Bazley's bounds for two particles on a sphere, with van der Waals repulsion

Two spin-½ fermions on the surface of a sphere in ℝ³ have H = −½(∇₁² + ∇₂²) + V, with V = 100/r⁶ along the chord r, for unit radius. E is the lowest level of symmetry ¹D°, whose states are functions of r times (x₁y₂ − x₂y₁)(z₁ − z₂) + (x₁z₂ − x₂z₁)(y₁ − y₂).

Bounds are rounded outwards (lower ones down, upper ones up). Gaps come from the printed numbers.

Write the state as f(r) times the free state with orbital momenta 1 and 2. On f, H = 4 + K + V, and means ⟨…⟩ have the weight r⁵(4 − r²) on [0, 2]. Here Krᵏ = ¼k(k + 8) rᵏ − k(k + 4) rᵏ⁻², so Kr² = −12 + 5r². ⟨Krᵏ⟩ = 0 gives ⟨r²⟩ = 12/5, ⟨r⁴⟩ = 32/5, ⟨r⁶⟩ = 128/7, ⟨r⁸⟩ = 384/7 and ⟨r¹⁰⟩ = 512/3.

K has eigenfunctions f₀ = 1 and f₁ = 1 − (5/12)r², at 0 and 5, and ⟨f₁²⟩ = ⟨1 − (5/6)r² + (25/144)r⁴⟩ = 1 − 2 + 10/9 = 1/9. If P projects on the first n, Schwarz's inequality gives Bazley's V ≥ P(PV⁻¹P)⁻¹P. K plus this smaller operator is an n × n matrix with all other levels untouched, so its levels are lower bounds. V⁻¹ = r⁶/100 needs
⟨f₀|r⁶|f₀⟩ = ⟨r⁶⟩ = 128/7
⟨f₀|r⁶|f₁⟩ = ⟨r⁶ − (5/12)r⁸⟩ = 128/7 − 160/7 = −32/7
⟨f₁|r⁶|f₁⟩ = ⟨r⁶ − (5/6)r⁸ + (25/144)r¹⁰⟩ = 128/7 − 320/7 + 800/27 = 416/189.
Normalized, V⁻¹ ≈ [[0.1829, −0.1371], [−0.1371, 0.1981]], which is inverted before rounding.
n = 1 gives the level 100/(128/7) ≈ 5.469, but f₁ stays at 5, so only E − 4 ≥ 5.
For n = 2, inverting and adding K gives [[11.375, 7.875], [7.875, 15.500]], with lowest eigenvalue 13.4375 − √(2.0625² + 7.875²) ≈ 5.297 < 12, so E − 4 ≥ 5.296.

Against the weight's r⁵, ⟨r⁻⁶⟩ diverges, so first-order theory gives no upper bound. Here are the bounds on E − 4, with gaps relative to V's shift of this level, about 5.48.
n | lower | below the final upper bound
1 | 5.000 | 8.8%
2 | 5.296 | 3.4%
4 | 5.4806 | 0.023%
8 | 5.481862 | 0.00032%
16 | 5.481879465 | 4.0×10⁻⁷%
32 | 5.481879470 | 3.1×10⁻⁷%
Inner projections and Rayleigh–Ritz on 16 powers of r, odd ones included and the trial ones starting at r (0.12 s), give 5.481879463 ≤ E − 4 ≤ 5.481879487. Altogether 9.481879470 ≤ E ≤ 9.481879487.